Squares of differential operators for a position-dependent mass

(a) On the line, with p = −i d/dx, let H = (1/2)px²p + p² + x² − 3x. Enclose E₀, the infimum of ⟨H⟩.
(b) As in (a), with H = px²p + p² + x² − 3x.

Bounds are rounded outwards (lower ones down, upper ones up). Gaps and percentages come from the rounded numbers as printed.

(a) H is real, so take ψ real. Products are reduced by parts: ∫fψψ′ = −½∫f′ψ².

The squares
  (1/2)‖xψ′‖² = ⟨(1/2)px²p⟩
  ‖ψ′ + xψ − (3/2)ψ‖² = ⟨p² + x² − 3x + 5/4⟩
add up to ⟨H + 5/4⟩, so E₀ ≥ −5/4 = −1.25.

Mixing xψ′ into the squares does better:
  (1/2)‖xψ′ + (4/5)xψ − (3/5)ψ‖² = ⟨(1/2)px²p + (8/25)x² − (32/25)x + 12/25⟩
  ‖ψ′ + (4/5)xψ − ψ‖² = ⟨p² + (16/25)x² − (8/5)x + 1/5⟩
  (1/25)‖xψ − (3/2)ψ‖² = ⟨(1/25)x² − (3/25)x + 9/100⟩
These add up to ⟨H + 77/100⟩, so E₀ ≥ −77/100 = −0.77.

The state e^(−(x − 4/3)²/3) has ⟨px²p⟩ = 145/108, ⟨p²⟩ = 1/3, ⟨x²⟩ = 91/36 and ⟨x⟩ = 4/3, so E₀ ≤ 145/216 + 1/3 + 91/36 − 4 = −101/216 < −0.46.

So −0.77 ≤ E₀ ≤ −0.46, a gap of 22% of the height above the least value of H's Weyl symbol (1.42). Numerically (uncertified) E₀ ≈ −0.585. On the same scale the lower bounds −1.25 and −0.77 miss it by 47% and 13%, and the upper by 8.8%.

(b) The squares
  ‖xψ′‖² = ⟨px²p⟩
  ‖ψ′ + xψ − (3/2)ψ‖² = ⟨p² + x² − 3x + 5/4⟩
add up to ⟨H + 5/4⟩, so E₀ ≥ −5/4 = −1.25.

Mixing xψ′ into the squares does better:
  ‖xψ′ + (7/10)xψ − (3/10)ψ‖² = ⟨px²p + (49/100)x² − (91/50)x + 39/100⟩
  ‖ψ′ + (7/10)xψ − (4/5)ψ‖² = ⟨p² + (49/100)x² − (28/25)x − 3/50⟩
  (1/50)‖xψ − (3/2)ψ‖² = ⟨(1/50)x² − (3/50)x + 9/200⟩
These add up to ⟨H + 3/8⟩, so E₀ ≥ −3/8 > −0.38.

The state e^(−(x − 1)²/2) has ⟨px²p⟩ = 5/4, ⟨p²⟩ = 1/2, ⟨x²⟩ = 3/2 and ⟨x⟩ = 1, so E₀ ≤ 5/4 + 1/2 + 3/2 − 3 = 1/4 = 0.25.

So −0.38 ≤ E₀ ≤ 0.25, a gap of 38% of the height above the least value of H's Weyl symbol (1.64). Numerically (uncertified) E₀ ≈ −0.113. On the same scale the lower bounds −1.25 and −0.38 miss it by 69% and 16%, and the upper by 22%.